Stability against breakup of α α K⁻ μ⁻ μ⁻

Five point charges move in continuous three-dimensional space, with H = Σ pᵢ²/2mᵢ + Σᵢ<ⱼ qᵢqⱼ/rᵢⱼ and ħ = 1. Particles 1 to 5 are α, α, K⁻, μ⁻, μ⁻, with charges +2, +2, −1, −1, −1 and masses 35.28, 35.28, 4.672, 1, 1 in muon masses, so that energies are in muonic hartree. Only Coulomb forces act, and nothing decays. E is the bottom of the spectrum, at zero total momentum, with identical particles symmetric in space. Labels such as 13 name groups of particles. Is there a bound state, and by how much?

All bounds are rounded outwards (lower ones down, upper ones up), with T and the required −V rounded up. Percentages come from the printed numbers and, except the first trial function's, are rounded down.

By the HVZ theorem the continuum starts at the lowest breakup into two fragments. A trial energy proves binding only against lower bounds on those. A fragment with no attraction counts as 0, and a pair with attraction −g/r and ν = 1/mᵢ + 1/mⱼ has −g²/(2ν). Triples are bounded below by a verified local energy (Barta) or by their pairs, and quadruples by a splitting into triples. Upper bounds come from Gaussians or from their own breakups. Rounded outwards:
13 (α K⁻), 23: g = 2, ν = 1/35.28 + 1/4.672, energy [−8.2514, −8.2513]
14 (α μ⁻), 15, 24, 25: g = 2, ν = 1/35.28 + 1, energy [−1.9449, −1.9448]
123 (α α K⁻): [−8.2644, −8.2513], not shown to be below its pair 13
124 (α α μ⁻), 125: [−1.9476, −1.9448], not shown to be below its pair 14
134 (α K⁻ μ⁻), 135, 234, 235: [−8.7852, −8.7665], at least 6.2% below its pair 13
145 (α μ⁻ μ⁻), 245: [−2.8317, −2.8197], at least 44% below its pair 14
1234 (α α K⁻ μ⁻), 1235: [−10.5046, −10.1961]
1245 (α α μ⁻ μ⁻): [−4.1815, −3.8897]
1345 (α K⁻ μ⁻ μ⁻), 2345: [−8.8559, −8.7939]

The breakups, up to symmetry, are:
fragments | their charges | energy
145 + 23 | 0, +1 | [−11.0831, −11.0710]
134 + 25 | 0, +1 | [−10.7301, −10.7113]
1234 + 5 | +2, −1 | [−10.5046, −10.1961]
1345 + 2 | −1, +2 | [−8.8559, −8.7939]
123 + 45 | +3, −2 | [−8.2644, −8.2513]
1245 + 3 | +2, −1 | [−4.1815, −3.8897]
124 + 35 | +3, −2 | [−1.9476, −1.9448]
345 + 12 | −3, +4 | 0
The lowest is 145 + 23.

A first trial function is exp(−Σ aᵢⱼrᵢⱼ²), with a₁₃ = a₂₃ = 3.1, a₁₄ = a₁₅ = a₂₄ = a₂₅ = 0.53 and the rest zero. Its kinetic energy is (3/2)Σaν ≈ (3/2)(2 × 3.1 × 0.2424 + 4 × 0.53 × 1.028) ≈ 5.52. Each ⟨1/r⟩ is √(8/(πΩ)), where Ω is the pair's resistance in a network of conductances aᵢⱼ: Ω₁₂ = 0.4808, Ω₁₃ = Ω₂₃ = 0.2815, Ω₁₄ = Ω₁₅ = Ω₂₄ = Ω₂₅ = 1.064, Ω₃₄ = Ω₃₅ = 1.105, Ω₄₅ = 1.887. The potential energy is 4 × 2.301 − 4 × 3.008 − 8 × 1.547 + 2 × 1.518 + 1.162 ≈ −11.01. The total, about −5.49, is 50% short of −11.0831.

Sums of such Gaussians, symmetrized and with every aᵢⱼ locally optimized as a random search adds terms, under a growing cap on their widths, give in ball arithmetic the upper bounds U. Margins are relative, and rounded down.
Gaussians | U | margin below −11.0831 | below −11.0710 (no proof) | seconds
1 | −9.49 | −14.4% | −14.3% | 0.2
4 | −10.90 | −1.66% | −1.55% | 1
12 | −11.04 | −0.389% | −0.281% | 2.7
35 | −11.0908 | 0.0694% | 0.178% | 5.7
100 | −11.1121 | 0.261% | 0.371% | 13
300 | −11.1150 | 0.287% | 0.397% | 59

U first passes −11.0831 with 35 Gaussians. The system is bound, by at least 0.0319. A separate splitting of H into triples gives E ≥ −14.167, so the binding energy is at most 3.10.

In the last trial state (⟨1/r⟩ is rounded so as to raise the energy, and ⟨r⟩ is uncertified):
pairs | qᵢqⱼ | ⟨1/r⟩ | ⟨r⟩ | ⟨r⟩ of the pair alone
12 | +4 | 0.61783 | 1.81 | –
13, 23 | −2 | 4.4206 | 1.00 | 0.182
14, 15, 24, 25 | −2 | 1.1714 | 1.40 | 0.771
34, 35 | +1 | 0.72027 | 1.84 | –
45 | +1 | 0.91180 | 1.46 | –
Its potential energy is thus V ≤ −22.229, and its kinetic energy is found to be T ≤ 18.700/m₁ + 18.700/m₂ + 33.786/m₃ + 1.4118/m₄ + 1.4118/m₅. For other masses the same state, best dilated, gives E ≤ −V²/(4T). That proves binding if it's below each breakup whose fragments don't have opposite charges, since a 1/r tail binds any that do. For a fragment of three or more, lighter particles keep the lower bound, and ones f times as heavy at worst multiply it by f. For example:
change | T | E ≤ | those breakups ≥ | verdict
m₁ × 0.8 | 11.248 | −10.982 | −11.084 (145 + 23) | undecided
m₁ × 1.25 | 11.010 | −11.219 | −12.927 (134 + 25) | undecided
m₃ × 0.8 | 12.924 | −9.558 | −10.731 (134 + 25) | undecided
m₃ × 1.25 | 9.6690 | −12.776 | −12.927 (134 + 25) | undecided
m₄ × 0.8 | 11.469 | −10.770 | −11.084 (13 + 245) | undecided
m₄ × 1.25 | 10.833 | −11.403 | −12.927 (134 + 25) | undecided
m₁ and m₂ × 0.8 | 11.381 | −10.854 | −10.849 (13 + 245) | bound
m₁ and m₂ × 1.25 | 10.904 | −11.329 | −12.938 (134 + 25) | undecided
m₄ and m₅ × 0.8 | 11.822 | −10.449 | −11.084 (13 + 245) | undecided
m₄ and m₅ × 1.25 | 10.551 | −11.708 | −13.396 (134 + 25) | undecided
At the original masses it's enough that −V ≥ 22.200 > √(4 × 11.116 × 11.0831). The repulsions add up to at most 4.824 and can only raise thresholds, so they could all be 0.60% stronger.